The 1⁺ sectors of a biexciton of mass ratio 10

Two holes (1, 2) of charge +1 and mass 10 and two electrons (3, 4) of charge −1 and mass 1 move in continuous three-dimensional space, with H = Σ pᵢ²/2mᵢ + Σᵢ<ⱼ qᵢqⱼ/rᵢⱼ, ħ = 1 and zero total momentum. The orbital function has L = 1 and even parity. A sector is named by its signs under exchange of the holes and of the electrons, +1 for a spin singlet and −1 for a triplet. Where does each sector's continuum start, and can levels be proved to lie below it?

Bounds are rounded outwards (lower ones down, upper ones up). Binding energies and percentages come from the printed trial energies and the exact thresholds, and are rounded down.

A trial energy proves binding if it's below the lowest breakup that the sector's symmetry allows. An exciton has the reduced mass 10/11, levels at (−5/11)/n², and ⟨r⟩ = 1.65 in 1s. Two s excitons have L = 1 only with odd parity, so here one must have angular momentum of its own. Excitons in different states can be combined with any signs. A verified local energy (Barta) puts the trion with two holes above −0.5033 and that with two electrons above −0.4800, which is higher than any threshold below.

The trial functions are sums of 1, 4, 12, 35, 100 and 300 correlated Gaussians times a cross product, projected on each sector, optimized under a growing cap on their widths and evaluated in ball arithmetic. A last basis of 450 is optimized for four levels. Mean distances are uncertified.

Sector (+1, +1): the threshold is 1s + 2p, at (−5/11)(1 + 1/4) = −25/44 ≈ −0.56818.
Upper bounds: −0.49417, −0.56288, −0.56786, −0.56811, −0.56812, −0.56817 (58 s).
Four Ritz values: −0.56817, −0.56816, −0.56815, −0.56812.
The best, −0.56817, isn't below the threshold, which neither proves nor excludes binding.

Sector (+1, −1): the threshold is 1s + 2p, at (−5/11)(1 + 1/4) = −25/44 ≈ −0.56818.
Upper bounds: −0.49398, −0.56278, −0.56783, −0.56811, −0.56813, −0.56817 (31 s).
Four Ritz values: −0.56817, −0.56816, −0.56815, −0.56812.
The best, −0.56817, isn't below the threshold, which neither proves nor excludes binding.

Sector (−1, +1): the threshold is 1s + 2p, at (−5/11)(1 + 1/4) = −25/44 ≈ −0.56818.
Upper bounds: −0.50536, −0.56810, −0.57802, −0.57971, −0.57986, −0.57987 (52 s).
Four Ritz values: −0.57987, −0.56814, −0.56808, −0.56794.
At least one level is bound, by at least 0.0116. The lowest trial energy is 2.05% below the threshold. Its lowest trial state has ⟨r⟩ = 3.94 (hole–hole), 4.67 (hole–electron) and 6.99 (electron–electron).

Sector (−1, −1): the threshold is 1s + 2p, at (−5/11)(1 + 1/4) = −25/44 ≈ −0.56818.
Upper bounds: −0.52698, −0.58871, −0.59858, −0.60030, −0.60042, −0.60042 (29 s).
Four Ritz values: −0.60042, −0.56814, −0.56808, −0.56793.
At least one level is bound, by at least 0.0322. The lowest trial energy is 5.67% below the threshold. Its lowest trial state has ⟨r⟩ = 3.59 (hole–hole), 4.00 (hole–electron) and 5.92 (electron–electron).

The trial energies for (−1, +1) and (−1, −1) lie above two 1s excitons, at −10/11, and would prove nothing without the symmetry argument.